# Squares built from the electrons' equations of motion: the out-of-plane π electrons of the molecule C=CC=C=O

The molecule C₄H₄O (SMILES C=CC=C=O, with its heavy atoms numbered from the left). Bond lengths in Å: C1–C2 1.33; C3–C4 1.30; C4–O 1.16. We keep 6 electrons in 5 atom-centred combinations of RHF/6-31G orbitals, and freeze the other 30. They are 1 = p(C1), 2 = p(C2), 3 = p(C3), 4 = p(C4), 5 = p(O). Only the Coulomb integrals (pp|qq) are kept, and the mean field of the others is included in h. Off-diagonal elements of h that are smaller than 20 millihartree are dropped.

H = Σ h_pq E_pq + ½ Σ (pq|rs) (E_pq E_rs − δ_qr E_ps), where E_pq = a†_p↑ a_q↑ + a†_p↓ a_q↓. It is defined by these rounded integrals, in units of 10 millihartree, with h_pq = h_qp and (pq|rs) = (qp|rs) = (rs|pq). Any others are zero.
h11 = −131, h22 = −157, h33 = −174, h44 = −189, h55 = −207, h12 = −15, h23 = −13, h34 = −17, h35 = 4, h45 = −19
(11|11) = 60, (11|22) = 33, (11|33) = 20, (11|44) = 14, (11|55) = 11, (22|22) = 63, (22|33) = 31, (22|44) = 21, (22|55) = 15, (33|33) = 62, (33|44) = 34, (33|55) = 21, (44|44) = 66, (44|55) = 38, (55|55) = 83

Proved bounds are rounded outwards, and the gaps between them come from the printed numbers. Means, estimates and other approximate numbers below are rounded one at a time, so a list of them can miss its exact total in the last digit, and one that shows as zero may just be small. The bounds and gains that are used to compare choices come from unrounded coefficients, so a proof with rounded ones can differ from them. Choices that are combined are tuned again together, so their gains do not simply add.

The aim is to bound the lowest energy E of 6 electrons from below, with one pair of squares for each spin orbital. Write a1 = a_1↑, s1↓ = 2 a†_1↓ a_1↓ − 1, z1 = E_11 − 1, T12 = E_12 + E_21 and |A|² = A†A. In these terms,
H = −620 − 23 z1 − 25.5 z2 − 37 z3 − 49 z4 − 80.5 z5 − 15 T12 − 13 T23 − 17 T34 + 4 T35 − 19 T45 + 30 z1² + 31.5 z2² + 31 z3² + 33 z4² + 41.5 z5² + 33 z1 z2 + 20 z1 z3 + 14 z1 z4 + 11 z1 z5 + 31 z2 z3 + 21 z2 z4 + 15 z2 z5 + 34 z3 z4 + 21 z3 z5 + 38 z4 z5

## A trial state

For an upper bound use a Gutzwiller state ψ. Start from the determinant with these molecular orbitals, given as unnormalized combinations of orbitals 1 to 5:
two electrons in each of (3, −1, −8, 13, 50), (−5, 8, 50, 34, −1) and (50, 32, 3, −6, 0)
Expand it in occupations of the original orbitals, and multiply each term by g_p for every doubly occupied p, with g = (0.45, 0.9, 0.6, 0.85, 0.65).
Summing exactly over its determinants gives, after rounding,
⟨z⟩ ≈ (0.06, −0.03, 0.20, 0.02, 0.74), with the variances (0.29, 0.32, 0.35, 0.40, 0.20)
⟨T12⟩ ≈ 1.74, ⟨T23⟩ ≈ 0.55, ⟨T34⟩ ≈ 1.60, ⟨T35⟩ ≈ −0.80, ⟨T45⟩ ≈ 0.99
and E ≤ −716.62.

## The squares

The commutator [a_p, H] is a sum of hops h_pq a_q, plus a_p times the potential of the other electrons. Take an operator of that form, with adjustable coefficients:
B_p = (φ_p + Δ_p s_p↓) a_p + Σ f_pq a_q, with φ_p = v_p + Σ Λ_pq z_q, and both sums over q ≠ p.
If B_p were exactly [a_p, H − μN], and removing an electron from p and adding one to it each cost a sharp energy w, measured from the chemical potential μ, then w a_p + B_p and w a_p† − B_p† would both annihilate the ground state. Scaling w and B_p together only changes the weight of their squares, so our w needn't be that energy. So let G_p be (|w a_p + B_p|² + |w a_p† − B_p†|²)/4w, plus the same with the spins exchanged. Its terms with six fermion operators cancel, and expanding gives
G_p = w/2 + ½ Σ f_pq (1 − Λ_pq/2w) T_pq + Δ_p (2 z_p² − 1) + (1 + Δ_p/w) φ_p z_p + (Σ f_pq² + Δ_p² + φ_p²)/2w ≥ 0.
We allow an f_pq only where h_pq isn't zero. Then f_pq + f_qp ≈ 2 h_pq would pay for a whole hop, though it is usually best to pay for only part. Each Δ_p takes 2 Δ_p z_p² out of the repulsion, and the constant is least when w² ≈ Σ f_pq² + Δ_p² + v_p². Whatever hopping is left over can still be bounded by filling levels, and whatever repulsion is left over can be dropped, so long as it stays positive.

## Using only each orbital's own repulsion

Begin with every Λ = 0. For charges that add up to zero, the repulsion is at least about 11.9 Σ z², so equal Δ could be at most about 6.0. Tuning all the coefficients numerically, and keeping the best of five attempts after rounding, gives
w1 = 15.5, B1 = (−2.6 + 8.7 s1↓) a1 − 12.7 a2
w2 = 21.1, B2 = (−0.5 + 4.7 s2↓) a2 − 17.3 a1 − 11.1 a3
w3 = 28.4, B3 = (−6 + 7.3 s3↓) a3 − 14.9 a2 − 20.6 a4 + 9.1 a5
w4 = 8.3, B4 = (−0.6 + 3.5 s4↓) a4 − 6.1 a3 − 4.5 a5
w5 = 23.5, B5 = (−23.8 + 12.9 s5↓) a5 + 7.5 a3 − 12.8 a4

Expanded and rounded, without the terms that round to zero, these give
G1 ≈ 6.9 − 4.1 z1 − 6.4 T12 + 17.4 z1²
G2 ≈ 16.4 − 0.6 z2 − 8.7 T12 − 5.6 T23 + 9.4 z2²
G3 ≈ 21.3 − 7.5 z3 − 7.5 T23 − 10.3 T34 + 4.6 T35 + 14.6 z3²
G4 ≈ 4.9 − 0.9 z4 − 3.1 T34 − 2.3 T45 + 7 z4²
G5 ≈ 19.1 − 36.9 z5 + 3.8 T35 − 6.4 T45 + 25.8 z5²

What the unrounded G leave is
H − Σ G ≈ −688.6 − 18.9 z1 − 24.9 z2 − 29.5 z3 − 48.1 z4 − 43.6 z5 − 3.7 T34 − 4.3 T35 − 10.4 T45 + 12.6 z1² + 22.1 z2² + 16.4 z3² + 26 z4² + 15.7 z5² + 33 z1 z2 + 20 z1 z3 + 14 z1 z4 + 11 z1 z5 + 31 z2 z3 + 21 z2 z4 + 15 z2 z5 + 34 z3 z4 + 21 z3 z5 + 38 z4 z5
Exact elimination shows that its quadratic part W(z), before rounding, is nonnegative for charges that add up to zero, so we can drop the square W(z − m), with the tuned centre m = (0.22, 0.13, −0.16, 0.43, 0.38), which has the same sum as z. With the unrounded coefficients, that leaves a constant of at least −670.21 and a matrix of terms in the E_pq whose eigenvalues, rounded down, are −24.67, −2.18, −2.16, −2.12 and −2.11. Filling the lowest gives E ≥ −670.21 − 2·24.67 − 2·2.18 − 2·2.16 = −728.23.

The lower bound is at most 11.61 below the upper bound. Evaluating each nonnegative part in ψ shows where that slack lies.

| part | slack |
| --- | --- |
| G1 | 0.77 |
| G2 | 1.31 |
| G3 | 1.30 |
| G4 | 0.56 |
| G5 | 1.93 |
| the dropped square W(z − m) | 5.25 |
| the one-electron part, above its minimum | 0.48 |
| rounding of the total and of the rows above | 0.01 |

## Adding the other orbitals' charges

The Δ are limited by the patterns of charges on which W nearly vanishes, and it is smallest on about (0.2, 0.4, −0.9, 1.0, −0.7). These squares make each charge fluctuate, but say nothing about how different charges are correlated, so the bound acts as if they fluctuated together in the cheapest way. A term Λ_pq lets G_p limit the covariance of z_p and z_q, so it should help most where the covariance that the bound assumes is furthest from that in ψ. The table has every pair. The last column is the gain from allowing that pair's two Λ (computed, allowing several squares for each orbital, and not proved).

| pair | covariance that the bound assumes | in ψ | gain |
| --- | --- | --- | --- |
| 1–2 | −0.24 | −0.27 | 0.48 |
| 1–3 | 0.10 | 0.00 | 0.16 |
| 1–4 | 0.00 | −0.02 | 0.00 |
| 1–5 | −0.08 | −0.01 | 0.22 |
| 2–3 | −0.30 | −0.03 | 1.19 |
| 2–4 | 0.18 | −0.01 | 0.29 |
| 2–5 | −0.02 | −0.01 | 0.01 |
| 3–4 | −0.30 | −0.25 | 0.71 |
| 3–5 | 0.14 | −0.07 | 0.68 |
| 4–5 | −0.17 | −0.12 | 0.64 |

A pair can help with others though not alone, so we start from all those in the table, and leave out each in turn, smallest gain first, if 90% of their combined gain remains. With several squares still allowed, all the pairs in the table would together gain about 3.31, and 1–2, 2–3, 3–4, 3–5 and 4–5 alone give 3.02 of that. Tuning again as before, with just one G for each orbital, gives
w1 = 2.9, B1 = (−0.5 + 1.9 s1↓ + 1.4 z2) a1 − 1.7 a2
w2 = 23.3, B2 = (1.2 + 4.2 s2↓ − 11.5 z1 − 0.9 z3) a2 − 23 a1 − 12.7 a3
w3 = 31.7, B3 = (−16.8 + 15.1 s3↓ + 8 z2 + 20.6 z4 + 11.2 z5) a3 − 14.9 a2 − 15.5 a4 + 7.8 a5
w4 = 25.9, B4 = (−8.1 + 12.1 s4↓ + 2.1 z3 + 8.8 z5) a4 − 17.9 a3 − 11.6 a5
w5 = 36.3, B5 = (−41.2 + 22.5 s5↓ + 6.8 z3 + 16.6 z4) a5 + 9.9 a3 − 15 a4

Expanded and rounded, without the terms that round to zero, these give
G1 ≈ 0.7 − 0.8 z1 − 0.2 z2 − 0.6 T12 + 3.8 z1² + 0.3 z2² + 2.3 z1 z2
G2 ≈ 22.7 − 0.6 z1 + 1.4 z2 − 14.3 T12 − 6.5 T23 + 2.8 z1² + 8.4 z2² − 13.6 z1 z2 + 0.4 z1 z3 − 1.1 z2 z3
G3 ≈ 17 − 4.2 z2 − 24.8 z3 − 10.9 z4 − 5.9 z5 − 6.5 T23 − 5.2 T34 + 3.2 T35 + z2² + 30.2 z3² + 6.7 z4² + 2 z5² + 11.8 z2 z3 + 5.2 z2 z4 + 2.8 z2 z5 + 30.4 z3 z4 + 16.5 z3 z5 + 7.3 z4 z5
G4 ≈ 13.7 − 0.7 z3 − 11.9 z4 − 2.8 z5 − 8.6 T34 − 4.8 T45 + 0.1 z3² + 24.2 z4² + 1.5 z5² + 3.1 z3 z4 + 0.7 z3 z5 + 12.9 z4 z5
G5 ≈ 30.5 − 7.7 z3 − 18.8 z4 − 66.7 z5 + 4.5 T35 − 5.8 T45 + 0.6 z3² + 3.8 z4² + 45 z5² + 3.1 z3 z4 + 11 z3 z5 + 26.9 z4 z5

What the unrounded G leave is
H − Σ G ≈ −704.6 − 21.6 z1 − 22.4 z2 − 3.8 z3 − 7.4 z4 − 5.1 z5 − 3.2 T34 − 3.7 T35 − 8.4 T45 + 23.4 z1² + 21.8 z2² + 0.1 z3² − 1.7 z4² − 7 z5² + 44.3 z1 z2 + 19.6 z1 z3 + 14 z1 z4 + 11 z1 z5 + 20.3 z2 z3 + 15.8 z2 z4 + 12.2 z2 z5 − 2.6 z3 z4 − 7.3 z3 z5 − 9.1 z4 z5
Exact elimination shows that its quadratic part W(z), before rounding, is nonnegative for charges that add up to zero, so we can drop the square W(z − m), with the tuned centre m = (0.02, 0.17, 0.24, 0.3, 0.27), which has the same sum as z. With the unrounded coefficients, that leaves a constant of at least −681.11 and a matrix of terms in the E_pq whose eigenvalues, rounded down, are −19.65, −1.29, −1.26, −1.26 and −1.24. Filling the lowest gives E ≥ −681.11 − 2·19.65 − 2·1.29 − 2·1.26 = −725.51.

The lower bound is at most 8.89 below the upper bound. Evaluating each nonnegative part in ψ shows where that slack lies.

| part | slack |
| --- | --- |
| G1 | 0.16 |
| G2 | 1.29 |
| G3 | 1.91 |
| G4 | 1.61 |
| G5 | 2.69 |
| the dropped square W(z − m) | 0.89 |
| the one-electron part, above its minimum | 0.33 |
| rounding of the total and of the rows above | 0.01 |

## Result

So −725.51 ≤ E ≤ −716.62 is proved for this Hamiltonian. The window is 8.89 wide (about 89 millihartree). Diagonalizing in floating point gives E ≈ −717.11, which isn't part of the proof.